Stability against breakup of charges (−1, −3, +3, +1) of masses (3, 2, 1, 1)

Four point charges move in continuous three-dimensional space, with H = Σ pᵢ²/2mᵢ + Σᵢ<ⱼ qᵢqⱼ/rᵢⱼ and ħ = 1. Particles 1 to 4 have charges −1, −3, +3, +1 and masses 3, 2, 1, 1. E is the bottom of the spectrum, at zero total momentum. Labels such as 13 name groups of particles. Is there a bound state, and by how much?

All bounds are rounded outwards (lower ones down, upper ones up). Percentages come from the printed numbers and, except the first trial function's, are rounded down.

By the HVZ theorem the continuum starts at the lowest breakup into two fragments. A trial energy proves binding only against lower bounds on those. A fragment with no attraction counts as 0, and a pair with attraction −g/r and ν = 1/mᵢ + 1/mⱼ has −g²/(2ν). Triples are bounded below by a verified local energy (Barta) or by their pairs. Upper bounds come from Gaussians or from their own breakups. Rounded outwards:
13: g = 3, ν = 4/3, energy −3.375
14: g = 1, ν = 4/3, energy −0.375
23: g = 9, ν = 1.5, energy −27
24: g = 3, ν = 1.5, energy −3
123: [−27.04608, −27.00000], not shown to be below its pair 23
124: [−3.00484, −3.00000], not shown to be below its pair 24
134: [−3.38052, −3.37500], not shown to be below its pair 13
234: [−27.04384, −27.00000], not shown to be below its pair 23

The breakups are:
fragments | their charges | energy
14 + 23 | 0, 0 | −27.375
234 + 1 | +1, −1 | [−27.04384, −27.00000]
123 + 4 | −1, +1 | [−27.04608, −27.00000]
13 + 24 | +2, −2 | −6.375
134 + 2 | +3, −3 | [−3.38052, −3.37500]
124 + 3 | −3, +3 | [−3.00484, −3.00000]
12 + 34 | −4, +4 | 0
The lowest is 14 + 23.

A first trial function is exp(−Σ aᵢⱼrᵢⱼ²), with a₁₃ = 0.0097, a₁₄ = 0.16, a₂₃ = 10, a₂₄ = 0.0076 and the rest zero. Its kinetic energy is (3/2)Σaν ≈ (3/2)(0.0097 × 4/3 + 0.16 × 4/3 + 10 × 1.5 + 0.0076 × 1.5) ≈ 22.86. Each ⟨1/r⟩ is √(8/(πΩ)), where Ω is the pair's resistance in a network of conductances aᵢⱼ: Ω₁₂ = 59.01, Ω₁₃ = 59.00, Ω₁₄ = 6.088, Ω₂₃ = 0.09996, Ω₂₄ = 59.75, Ω₃₄ = 59.74. The potential energy is 3 × 0.2077 − 3 × 0.2078 − 0.6467 − 9 × 5.047 − 3 × 0.2064 + 3 × 0.2065 ≈ −46.07. The total, about −23.21, is 15% short of −27.37500.

Sums of such Gaussians, with every aᵢⱼ locally optimized as a random search adds terms, under a growing cap on their widths, give in ball arithmetic the upper bounds U. Margins are relative, and rounded down.
Gaussians | U | margin below −27.37500 | seconds
1 | −23.235 | −15.2% | 0.06
3 | −27.154 | −0.808% | 0.2
8 | −27.350 | −0.0914% | 0.5
20 | −27.37320 | −0.00658% | 1.1
60 | −27.37435 | −0.00238% | 2.3
200 | −27.37425 | −0.00274% | 9.0

The best U stays 6.5×10⁻⁴ above the fragments' upper bound, with ⟨r₃₄⟩ = 55 in the last trial state. So no binding is found, though these bounds don't exclude it. A separate splitting of H into triples gives E ≥ −27.463, so the binding energy is at most 0.0880.